Bounds on the pair-binding energy of an eight-site piece of the triangular lattice in the attractive Hubbard model

The sites, with one orbital each, lie on a triangular grid:

   1   2
 3   4   5   6
       7   8

The 13 nearest-neighbour bonds are 1–2, 3–4–5–6, 7–8, 1–3, 1–4, 2–4, 2–5, 4–7, 5–7, 5–8 and 6–8. The Hamiltonian is H = −t Σ hᵢⱼ + U Σ nᵢ↑nᵢ↓, where hᵢⱼ = Σσ (c†ᵢσ cⱼσ + h.c.) hops along a bond. Here t = −1 and U = −8, so energies are in units of |t|.

E(N) is the lowest energy of this finite lattice model with N electrons and any spin. We bound Δ = E(10) + E(8) − 2E(9).

Bounds are rounded outwards (lower ones down, upper ones up). Differences and percentages come from the printed numbers.

The one-electron levels are −1.9312, −1.8271, −1.3383, −0.8003, 0.1823, 0.2091, 1.9563 and 3.5492, so nine free electrons leave an open shell, with one in the orbital at 0.1823. Site by site, the frontier orbital is (0.26, −0.34, 0.54, −0.16, −0.16, 0.54, −0.34, 0.26) at 0.1823.

energy | N = 8 | N = 9 | N = 10 | second difference
free electrons | −11.7938 | −11.6115 | −11.4292 | 0.0000
least interaction energy | −32 | −32 | −40 | −8
best determinant found (upper bounds) | −34.794 | −36.481 | −42.352 | −4.184
Lanczos vector (upper bounds) | −35.765 | −37.572 | −43.776 | −4.397

The Lanczos vectors have spins 0, 1/2 and 0. To prove Δ < 0, a lower bound on E(9) must exceed the mean of its neighbours' upper bounds, −39.7705. For each N we minimize ⟨H⟩ over moments for which ⟨A†B⟩ is a positive semidefinite matrix and ⟨A†(Σnᵢ − N)⟩ = 0, averaging over the symmetry (1↔8, 2↔7, 3↔6, 4↔5), and verify the dual solution in interval arithmetic. For N = 9 every multiplet has a member with total Sᶻ = ½, so that is fixed too. At odd N, operators that lead to an impossible sector are set to annihilate the state. Rung 0 draws A and B from 1, cᵢσ, nᵢ, nᵢ↑nᵢ↓, cᵢ↑cᵢ↓ and the spins Sᵢ, and each later rung adds a family, all together with adjoints, spin-rotated images and i ↔ j.

rung | added | most moments | seconds | E(8) ≥ | E(9) ≥ | E(10) ≥ | Δ ≥ | Δ ≤
0 | – | 208 | 0.1 | −43.794 | −43.612 | −51.430 | −20.080 | 7.683
1 | nᵢ↓cᵢ↑ on the 8 sites | 296 | 0.1 | −36.897 | −39.234 | −44.754 | −6.507 | −1.073
2 | c†ⱼ↓cᵢ↑cᵢ↓ on the 13 bonds | 864 | 0.6 | −36.591 | −38.791 | −44.596 | −6.043 | −1.959
3 | nᵢcⱼ↑ on the 13 bonds | 1724 | 3.0 | −35.968 | −38.279 | −44.015 | −4.839 | −2.983
4 | c†ᵢσ cⱼσ′ and cᵢσ cⱼσ′ on the 13 bonds | 2404 | 7.6 | −35.968 | −38.255 | −44.014 | −4.838 | −3.031
5 | c†ₖ↓cᵢ↑cᵢ↓ on the 11 pairs i, k two bonds apart | 3346 | 22 | −35.902 | −38.156 | −43.946 | −4.704 | −3.229
6 | nᵢcₖ↑ on the 11 pairs i, k two bonds apart | 4004 | 37 | −35.877 | −38.066 | −43.912 | −4.645 | −3.409

Rung 1 is the first to prove Δ < 0, so no chemical potential makes N = 9 the ground state. Moving one electron between two separate copies that hold 9 each lowers their total energy by 3.409 to 4.645. The last brackets on the three energies are 0.112, 0.494 and 0.136 wide, which makes that on Δ 1.236 wide, or 28% of the trial states' |Δ|.

Rung 4 gives these bounds when it is told less about the sector. With only the mean number fixed, it admits an equal mixture of 8 and 10 electrons, so no list of operators could prove Δ < 0.

rung 4 with | E(8) ≥ | E(9) ≥ | E(10) ≥ | Δ ≥ | Δ ≤
no condition on Sᶻ | −35.968 | −40.037 | −44.014 | −4.838 | 0.533
only ⟨Σnᵢ⟩ = N | −35.969 | −40.037 | −44.015 | −4.840 | 0.533

These are some of the last rung's uncertified moments, with the symmetry-averaged trial states' in brackets.

moment | N = 8 | N = 9 | N = 10
⟨n₁⟩ | 1.313 (1.377) | 1.310 (1.400) | 1.243 (1.242)
⟨n₂⟩ | 0.679 (0.605) | 1.002 (1.134) | 1.255 (1.258)
⟨n₃⟩ | 0.634 (0.580) | 0.908 (0.572) | 1.207 (1.198)
⟨n₄⟩ | 1.374 (1.437) | 1.280 (1.394) | 1.294 (1.301)
Σ⟨nᵢ↑nᵢ↓⟩ | 3.592 (3.594) | 3.744 (3.710) | 4.579 (4.584)

Around other electron numbers, rung 4 gives:

N | E(N) ≥ | E(N) ≤ | Δ ≥ | trial Δ | Δ ≤
5 | −20.967 | −20.465 | – | – | –
6 | −27.392 | −27.202 | 3.600 | 4.775 | 5.155
7 | −29.837 | −29.164 | −5.032 | −4.639 | −3.293
8 | −35.968 | −35.765 | 3.438 | 4.794 | 5.200
9 | −38.255 | −37.572 | −4.838 | −4.397 | −3.031
10 | −44.014 | −43.776 | 3.172 | 4.348 | 4.824
11 | −46.125 | −45.632 | −4.436 | −4.092 | −3.106
12 | −51.686 | −51.580 | 3.689 | 4.281 | 4.493
13 | −53.346 | −53.247 | – | – | –